A static Holstein distortion of the t–J model on the chain of edge-sharing hexagons at n = 3/4

Spin-½ electrons move on an infinite one-dimensional lattice with sites A, B, C, D, E, F, G and L in each cell, and the operators c are projected so that no site is doubly occupied. Each cell's bonds, with the far end's cell offset in brackets, are of two types:
  α (legs): A–B, B–E, C–D, D–G, E–F, G–L, F–A(1), L–C(1)
  β (rungs): A–C, E–G
Coordination numbers are 3 for A, C, E and G, and 2 for B, D, F and L.

  H = Σ_bonds [−t T_ij + J(S_i·S_j − (1/4) n_i n_j)],

with T_ij = Σ_σ (c†_iσ c_jσ + h.c.), n_i = n_i↑ + n_i↓ and S_i the spin at i. Here t = 1 and J = 1. There are n = 3/4 electrons per site, or 6 per cell, and e is the ground-state energy per site. A static distortion adds u n_i to H on B and L, and subtracts it on D and F, at an elastic cost Ku² per site, with |u| ≤ 4. For which K does the minimum of Φ = e(u) + Ku² provably lie at u ≠ 0, and where?

Bounds on e, Φ and |u| are rounded outwards (lower ones down, upper ones up), and the limits on K down. Gaps come from the printed numbers.

Lower bounds come from Anderson's argument. In a symmetry-averaged state equivalent terms have equal means, so one cell of H − μ Σ n_i has the same mean as any cluster operator h with the same total coefficient for each type of term. That mean is at least the lowest level of h over all particle numbers. The equivalent sites are A ~ C ~ E ~ G and B ~ D ~ F ~ L. At u ≠ 0 only the symmetries that keep the distortion count, so some types split. The coefficients are optimized on the sites A0 B0 E0 F0 G0, and then on A0 B0 C0 D0 E0 F0 G0 L0 A1 C1, there with T_ij and S_i·S_j allowed on further pairs, in 4 s a point. Sites are named by position, so B1 is site B of cell 1. Upper bounds are from matrix-product states of bond dimension up to 56. The gap between the two is given relative to the energy 0.7256 that the undistorted trial state gains over uncorrelated sites, filled at random. At u = 0 these have energy −0.1758.

At u = 0, with sites numbered from 1 as listed, the coefficients on five sites, at μ = 0.26, round to
  h = −1.42 T_12 − 3.87 T_23 − 2.71 T_34 − 2 T_35 + 1.36 S_1·S_2 + 3.97 S_2·S_3 + 2.67 S_3·S_4 + 2 S_3·S_5 − 0.76 n_1 n_2 − 0.73 n_2 n_3 − 0.51 n_3 n_4 − 0.5 n_3 n_5 + 0.56 n_1 − 1.47 n_3 − 0.13 n_5 − 0.43 n_2 − 0.61 n_4.
With 0, 1, 2, … electrons the lowest levels are about 0.00, −6.19, −9.15, −9.540, −9.539, −8.91. The proved minimum gives e ≥ [−9.5400 + 0.26 × 6]/8 = −0.9975. A separate certificate, not shown, has less rounded coefficients, and its own minimum over all particle numbers gives −0.9973.

At u = 2, the coefficients on five sites, at μ = 0.96, round to
  h = −0.1 T_12 − 3.9 T_23 − 4 T_34 − 2 T_35 + 2.55 S_1·S_2 + 1.45 S_2·S_3 + 4 S_3·S_4 + 2 S_3·S_5 + 2.31 n_1 n_2 − 3.31 n_2 n_3 − n_3 n_4 − 0.5 n_3 n_5 + 2.08 n_2 − 5.92 n_4 − 0.38 n_1 − 3.73 n_3 + 0.27 n_5.
The levels are about 0.00, −9.68, −15.65, −15.818, −15.823, −15.39. The proved minimum gives e ≥ [−15.8229 + 0.96 × 6]/8 ≥ −1.2579. A separate certificate with less rounded coefficients gives −1.2578.

The table's other lower bounds, including all those on 10 sites, come from separate certificates that are not shown. Unless stated otherwise, what follows uses the better lower bound in each row.
u | lower bound, 5 sites | lower bound, 10 sites | upper bound | gap
0 | −0.9973 | −0.9439 | −0.9014 | 5.9%
0.25 | −1.0161 | −0.9485 | – | –
0.5 | −1.0298 | −0.9620 | −0.9252 | 5.1%
1 | −1.0850 | −1.0112 | −0.9873 | 3.3%
1.5 | −1.1645 | −1.0839 | −1.0725 | 1.6%
2 | −1.2578 | −1.1806 | −1.1708 | 1.4%
2.5 | −1.3596 | −1.2858 | −1.2762 | 1.3%
3 | −1.4669 | −1.3958 | −1.3861 | 1.3%
4 | −1.6919 | −1.6241 | – | –

The lattice distorts if some trial state has Φ below the lower bound at u = 0:
  u = 0.5: −0.9252 is too high
  u = 1: (−0.9439 + 0.9873)/1² proves it for K < 0.043
  u = 1.5: (−0.9439 + 1.0725)/1.5² proves it for K < 0.057
  u = 2: (−0.9439 + 1.1708)/2² proves it for K < 0.056
  u = 2.5: (−0.9439 + 1.2762)/2.5² proves it for K < 0.053
  u = 3: (−0.9439 + 1.3861)/3² proves it for K < 0.049
So u ≠ 0 for every K < 0.057. The bound from five sites would reach K < 0.044. If the trial energy at u = 0 were exact, the limit would be 0.095.

A symmetry reverses u, and e is concave in u since H is linear in it. So between grid points e lies above the chords of the lower bounds. At K = 0.046 the best trial state has Φ ≤ −1.2762 + 0.046 × 2.5² ≤ −0.9887.
range of u | slope of the chord | Φ is at least | verdict
0 to 0.25 | −0.0184 | −0.9458 | excluded
0.25 to 0.5 | −0.054 | −0.9505 | excluded
0.5 to 1 | −0.0984 | −0.9652 | excluded
1 to 1.5 | −0.1454 | −0.9804 | excluded
1.5 to 2 | −0.1934 | −0.9966 | possible
2 to 2.5 | −0.2104 | −1.0004 | possible
2.5 to 3 | −0.22 | −0.9983 | possible
3 to 4 | −0.2283 | −0.9818 | excluded
Solving for the crossings, and rounding outwards, leaves 1.67 ≤ |u| ≤ 2.87.

At K = 0.031, u = 3 gives Φ ≤ −1.1071, which leaves 2.76 ≤ |u| ≤ 4. At K = 0.09, u = 0.5 gives Φ ≤ −0.9027, which leaves |u| ≤ 1.31. At K = 0.3, u = 0 gives Φ ≤ −0.9014, which leaves |u| ≤ 0.44.